Interstitial ordering on the stacked triangular lattice, with V₁, V₂, V₃′ and V₄

The infinite stacked triangular lattice consists of the integer points (x, y, z), with metric R² = x² + xy + y² + 2z². Each site has an occupation n = 0 or 1, and H = Σ V nᵢnⱼ, counting each pair once, with couplings labelled by symmetry class. The particles model guest atoms in the galleries of a layered host, ignoring any lower symmetry of the host.

class | R² | example | pairs per site
1 | 1 | (0,0,0) to (1,0,0) | 3
2 | 2 | (0,0,0) to (0,0,1) | 1
3′ | 3 | (0,0,0) to (1,1,0), Δz = 0 | 3
4 | 4 | (0,0,0) to (2,0,0) | 3

Bound the least energy per site E₀ at each filling θ from 0 to 1/2, for (V₁, V₂, V₃′, V₄) = (12, −7, 8, 4), (6, 4, 1, 1), (5, −2, 1, 1), (8, 1, 4, 1), (6, 1, 2, 1) and (4, 2, 2, 1).

With spatial averages θ = ⟨n⟩ and P = ⟨nᵢnⱼ⟩, the energy per site is E = 3V₁P₁ + V₂P₂ + 3V₃′P₃′ + 3V₄P₄. An inequality that holds in every state of a small cluster can be averaged over all the cluster's symmetry images. That makes it a linear constraint on these moments in any configuration, periodic or not. Below, a, b, c, … are the values on a cluster's sites, in order, and brackets give the classes of their pairs. Coexisting domains of two structures attain the chord between their points (θ, E). Kanamori's method proves a chord to be E₀ by writing E minus the chord as a sum of nonnegative terms.

For (12, −7, 8, 4), E = 36P₁ − 7P₂ + 24P₃′ + 12P₄. A search of periodic cells suggests these structures, with moments (θ, P₁, P₂, P₃′, P₄):
I: the empty lattice; (0, 0, 0, 0, 0); E = 0
II: particles only where 2x − y ≡ 0 mod 7 (7-site cell); (1/7, 0, 1/7, 0, 0); E = −1
III: particles only where 2x − y ≡ 0, 3 mod 10 (10-site cell); (1/5, 1/30, 1/5, 0, 0); E = −1/5
IV: particles only where 2x − y ≡ 0, 2 mod 7 (7-site cell); (2/7, 1/21, 2/7, 1/21, 1/21); E = 10/7
V: particles only where y ≡ 0 mod 3 (3-site cell); (1/3, 1/9, 1/3, 0, 1/9); E = 3
VI: particles only where 2x − y ≡ 0, 1, 4 mod 7 (7-site cell); (3/7, 1/7, 3/7, 1/7, 1/7); E = 51/7
VII: particles only where 2x − y ≡ 0, 1, 2, 3 mod 8 (8-site cell); (1/2, 1/4, 1/2, 1/6, 1/6); E = 23/2

On the pair a (0,0,0), b (0,0,1) [in class 2], L₁ = ⟨b(1−a)⟩ = θ − P₂ ≥ 0.
Chord I–II is exact, as E + 7θ = 7L₁ + 36P₁ + 24P₃′ + 12P₄ ≥ 0.
On the centred hexagon a (1,0,0), b (2,0,0), c (0,1,0), d (1,1,0), e (2,1,0), f (0,2,0), g (1,2,0) [ab, ac, ad, bd, be, cd, cf, de, df, dg, eg, fg in class 1; ae, af, bc, bg, cg, ef in 3′; ag, bf, ce in 4], the integer N = a+b+c+d+e+f+g has ⟨N⟩ = 7θ and ⟨N²⟩ = 7θ + 24P₁ + 12P₃′ + 6P₄, so (N−1)(N−2) ≥ 0 gives L₂ = 1 − 7θ + 12P₁ + 6P₃′ + 3P₄ ≥ 0.
Chord II–III is exact, as E − (14θ − 3) = 7L₁ + 3L₂ + 6P₃′ + 3P₄ ≥ 0.
On the regular hexagon a (1,0,0), b (2,0,0), c (0,1,0), d (2,1,0), e (0,2,0), f (1,2,0) [ab, ac, bd, ce, df, ef in 1; ad, ae, bc, bf, cf, de in 3′; af, be, cd in 4], N = a+b+c+d+e+f has ⟨N⟩ = 6θ and ⟨N²⟩ = 6θ + 12P₁ + 12P₃′ + 6P₄, so (N−1)(N−2) ≥ 0 gives L₃ = 1 − 6θ + 6P₁ + 6P₃′ + 3P₄ ≥ 0.
Chord III–IV is exact, as E − (19θ − 4) = 7L₁ + 2L₂ + 2L₃ ≥ 0.
On the sites of L₂, N = a+b+c+d+e+f+g has ⟨N⟩ = 7θ and ⟨N²⟩ = 7θ + 24P₁ + 12P₃′ + 6P₄, so (N−2)(N−3) ≥ 0 gives L₄ = 3 − 14θ + 12P₁ + 6P₃′ + 3P₄ ≥ 0.
Chord IV–V is exact, as E − (33θ − 8) = 7L₁ + 2L₃ + 2L₄ ≥ 0.
On the sites of L₃, N = a+b+c+d+e+f has ⟨N⟩ = 6θ and ⟨N²⟩ = 6θ + 12P₁ + 12P₃′ + 6P₄, so (N−2)(N−3) ≥ 0 gives L₅ = 1 − 4θ + 2P₁ + 2P₃′ + P₄ ≥ 0.
Chord V–VI is exact, as E − (45θ − 12) = 7L₁ + 2L₄ + 6L₅ ≥ 0.
On the sites of L₂, N = a+b+c+d+e+f+g has ⟨N⟩ = 7θ and ⟨N²⟩ = 7θ + 24P₁ + 12P₃′ + 6P₄, so (N−3)(N−4) ≥ 0 gives L₆ = 2 − 7θ + 4P₁ + 2P₃′ + P₄ ≥ 0.
Chord VI–VII is exact, as E − (59θ − 18) = 7L₁ + 6L₅ + 6L₆ ≥ 0.

So at chemical potential μ the ground state has θ = 1/7 for −7 < μ < 14, θ = 1/5 for 14 < μ < 19, θ = 2/7 for 19 < μ < 33, θ = 1/3 for 33 < μ < 45 and θ = 3/7 for 45 < μ < 59. A linear program at fixed θ also bounds E₀, starting from the range that the one-site moment leaves each term alone (Fréchet's inequalities). The table gives its bound at the θ of II, III, IV, V, VI and VII as larger clusters are admitted, and the worst gap there, relative to the 19/4 by which VII beats a random arrangement with the same θ, which has E = 65/4.

θ | 1/7 | 1/5 | 2/7 | 1/3 | 3/7 | 1/2 | gap
each term alone (Fréchet) | −1 | −7/5 | −2 | −7/3 | −3 | −7/2 | 316%
plus L on ≤ 6 sites | −1 | −3/5 | 6/7 | 5/3 | 39/7 | 17/2 | 63%
plus L on ≤ 7 sites | −1 | −1/5 | 10/7 | 3 | 51/7 | 23/2 | 0

For (6, 4, 1, 1), E = 18P₁ + 4P₂ + 3P₃′ + 3P₄. The candidates are:
I: θ = 0, E = 0
VIII: particles only where 2x − y − 2z ≡ 0 mod 7 (7-site cell); (1/7, 0, 0, 0, 0); E = 0
IX: particles only where x + 2y − z ≡ 0 mod 5 (5-site cell); (1/5, 0, 0, 1/15, 0); E = 1/5
X: particles only where x − y − z ≡ 0 mod 3 (3-site cell); (1/3, 0, 0, 1/3, 0); E = 1
XI: particles only where 2x + y + 2z ≡ 0, 1 mod 4 (4-site cell); (1/2, 1/6, 0, 1/3, 1/6); E = 9/2

Chord I–VIII is exact, as E = 18P₁ + 4P₂ + 3P₃′ + 3P₄ ≥ 0.
Chord VIII–IX is exact, as E − ((7/2)θ − 1/2) = (1/2)L₂ + 12P₁ + 4P₂ + (3/2)P₄ ≥ 0.
On a (0,0,0), b (1,0,0), c (2,0,0), d (0,1,0), e (1,1,0), f (0,2,0) [ab, ad, bc, bd, be, ce, de, df, ef in 1; ae, bf, cd in 3′; ac, af, cf in 4], N = a+b+c+d+e+f has ⟨N⟩ = 6θ and ⟨N²⟩ = 6θ + 18P₁ + 6P₃′ + 6P₄, so (N−1)(N−2) ≥ 0 gives L₇ = 1 − 6θ + 9P₁ + 3P₃′ + 3P₄ ≥ 0.
Chord IX–X is exact, as E − (6θ − 1) = L₇ + 9P₁ + 4P₂ ≥ 0.
On (0,0,0), (1,0,0), (0,1,0) [all pairs in class 1], (a+b+c−1)(a+b+c−2) ≥ 0 gives L₈ = 1 − 3θ + 3P₁ ≥ 0.
On the sites of L₇, N = a+b+c+d+e+f has ⟨N⟩ = 6θ and ⟨N²⟩ = 6θ + 18P₁ + 6P₃′ + 6P₄, so (N−2)(N−3) ≥ 0 gives L₉ = 1 − 4θ + 3P₁ + P₃′ + P₄ ≥ 0.
Chord X–XI is exact, as E − (21θ − 6) = 3L₈ + 3L₉ + 4P₂ ≥ 0.
So θ = 1/7 for 0 < μ < 7/2, θ = 1/5 for 7/2 < μ < 6 and θ = 1/3 for 6 < μ < 21. At θ = 1/2 the linear program's bound, with Fréchet's inequalities always kept, drops from 9/2 to 3 without L₈ and 17/4 without L₉. No other single L matters there.

For (5, −2, 1, 1), E = 15P₁ − 2P₂ + 3P₃′ + 3P₄. The candidates are:
I: θ = 0, E = 0
II: θ = 1/7, E = −2/7
XII: particles only where x − y ≡ 0 mod 5 (5-site cell); (1/5, 0, 1/5, 1/15, 0); E = −1/5
XIII: particles only where x − y ≡ 0 mod 3 (3-site cell); (1/3, 0, 1/3, 1/3, 0); E = 1/3
XIV: particles only where x − y ≡ 0, 1 mod 4 (4-site cell); (1/2, 1/6, 1/2, 1/3, 1/6); E = 3

Chord I–II is exact, as E + 2θ = 2L₁ + 15P₁ + 3P₃′ + 3P₄ ≥ 0.
Chord II–XII is exact, as E − ((3/2)θ − 1/2) = 2L₁ + (1/2)L₂ + 9P₁ + (3/2)P₄ ≥ 0.
Chord XII–XIII is exact, as E − (4θ − 1) = 2L₁ + L₇ + 6P₁ ≥ 0.
Chord XIII–XIV is exact, as E − (16θ − 5) = 2L₁ + 2L₈ + 3L₉ ≥ 0.
So θ = 1/7 for −2 < μ < 3/2, θ = 1/5 for 3/2 < μ < 4 and θ = 1/3 for 4 < μ < 16.

For (8, 1, 4, 1), E = 24P₁ + P₂ + 12P₃′ + 3P₄. The candidates are:
I: θ = 0, E = 0
VIII: θ = 1/7, E = 0
XV: particles only at (0,0,0), with periods (1,0,1), (1,0,−1), (0,2,0) (4-site cell); (1/4, 0, 0, 0, 1/4); E = 3/4
XVI: particles only where 3x + 2y + 3z ≡ 0, 2 mod 6 (6-site cell); (1/3, 1/18, 0, 1/18, 2/9); E = 8/3
XVII: particles only where x + 5y − z ≡ 0, 2, 4, 7 mod 10 (10-site cell); (2/5, 1/10, 0, 1/10, 4/15); E = 22/5
XVIII: particles only where y + z ≡ 0 mod 2 (2-site cell); (1/2, 1/6, 0, 1/6, 1/2); E = 15/2

Chord I–VIII is exact, as E = 24P₁ + P₂ + 12P₃′ + 3P₄ ≥ 0.
Chord VIII–XV is exact, as E − (7θ − 1) = L₂ + 12P₁ + P₂ + 6P₃′ ≥ 0.
On the centred triangle a (1,−1,0), b (−1,0,0), c (0,0,0), d (0,1,0) [ac, bc, cd in 1; ab, ad, bd in 3′], N = a+b+c+d has ⟨N⟩ = 4θ and ⟨N²⟩ = 4θ + 6P₁ + 6P₃′, so (N−1)(N−2) ≥ 0 gives L₁₀ = 1 − 4θ + 3P₁ + 3P₃′ ≥ 0.
On the sites of L₂, N = a+b+c+2d+e+f+g has ⟨N⟩ = 8θ and ⟨N²⟩ = 10θ + 36P₁ + 12P₃′ + 6P₄, so (N−2)(N−3) ≥ 0 gives L₁₁ = 1 − 5θ + 6P₁ + 2P₃′ + P₄ ≥ 0.
Chord XV–XVI is exact, as E − (23θ − 5) = 2L₁₀ + 3L₁₁ + P₂ ≥ 0.
On the rhombus a (0,0,0), b (1,0,0), c (0,1,0), d (1,1,0) [ab, ac, bc, bd, cd in 1; ad in 3′], N = a+b+c+d has ⟨N⟩ = 4θ and ⟨N²⟩ = 4θ + 10P₁ + 2P₃′, so (N−1)(N−2) ≥ 0 gives L₁₂ = 1 − 4θ + 5P₁ + P₃′ ≥ 0.
Chord XVI–XVII is exact, as E − (26θ − 6) = L₄ + (3/2)L₁₀ + (3/2)L₁₂ + P₂ ≥ 0.
On the sites of L₂, N = a+b+c+2d+e+f+g has ⟨N⟩ = 8θ and ⟨N²⟩ = 10θ + 36P₁ + 12P₃′ + 6P₄, so (N−3)(N−4) ≥ 0 gives L₁₃ = 6 − 23θ + 18P₁ + 6P₃′ + 3P₄ ≥ 0.
Chord XVII–XVIII is exact, as E − (31θ − 8) = 2L₁₀ + L₁₃ + P₂ ≥ 0.
So θ = 1/7 for 0 < μ < 7, θ = 1/4 for 7 < μ < 23, θ = 1/3 for 23 < μ < 26 and θ = 2/5 for 26 < μ < 31.

For (6, 1, 2, 1), E = 18P₁ + P₂ + 6P₃′ + 3P₄. The candidates are:
I: θ = 0, E = 0
VIII: θ = 1/7, E = 0
XV: θ = 1/4, E = 3/4
XIX: particles only at (0,0,0), (3,0,0), (1,1,0), (0,2,0), (2,2,0), (2,3,0), (2,0,1), (0,1,1), (2,1,1), (3,2,1), (0,3,1), (1,3,1), with periods (0,0,2), (4,0,0), (0,4,0) (32-site cell); (3/8, 1/16, 0, 3/16, 1/8); E = 21/8
XVIII: θ = 1/2, E = 11/2

Chord I–VIII is exact, as E = 18P₁ + P₂ + 6P₃′ + 3P₄ ≥ 0.
Chord VIII–XV is exact, as E − (7θ − 1) = L₂ + 6P₁ + P₂ ≥ 0.
Chord XV–XIX is exact, as E − (15θ − 3) = 3L₁₁ + P₂ ≥ 0.
Chord XIX–XVIII is exact, as E − (23θ − 6) = L₁₃ + P₂ ≥ 0.
So θ = 1/7 for 0 < μ < 7, θ = 1/4 for 7 < μ < 15 and θ = 3/8 for 15 < μ < 23.

For (4, 2, 2, 1), E = 12P₁ + 2P₂ + 6P₃′ + 3P₄. The candidates are:
I: θ = 0, E = 0
VIII: θ = 1/7, E = 0
XX: particles only where 2x − y − 2z ≡ 0, 1 mod 7 (7-site cell); (2/7, 1/21, 0, 1/21, 1/21); E = 1
XXI: particles only where 2x − y − 2z ≡ 0, 1, 4 mod 7 (7-site cell); (3/7, 1/7, 0, 1/7, 1/7); E = 3
XVIII: θ = 1/2, E = 9/2

Chord I–VIII is exact, as E = 12P₁ + 2P₂ + 6P₃′ + 3P₄ ≥ 0.
Chord VIII–XX is exact, as E − (7θ − 1) = L₂ + 2P₂ ≥ 0.
Chord XX–XXI is exact, as E − (14θ − 3) = L₄ + 2P₂ ≥ 0.
Chord XXI–XVIII is exact, as E − (21θ − 6) = 3L₆ + 2P₂ ≥ 0.
So θ = 1/7 for 0 < μ < 7, θ = 2/7 for 7 < μ < 14 and θ = 3/7 for 14 < μ < 21. At θ = 1/2 the linear program's bound drops from 9/2 to 17/4 without L₆. No other single L matters there.

The searches whose results were kept took 0.2 s, with candidate clusters and inequalities already listed.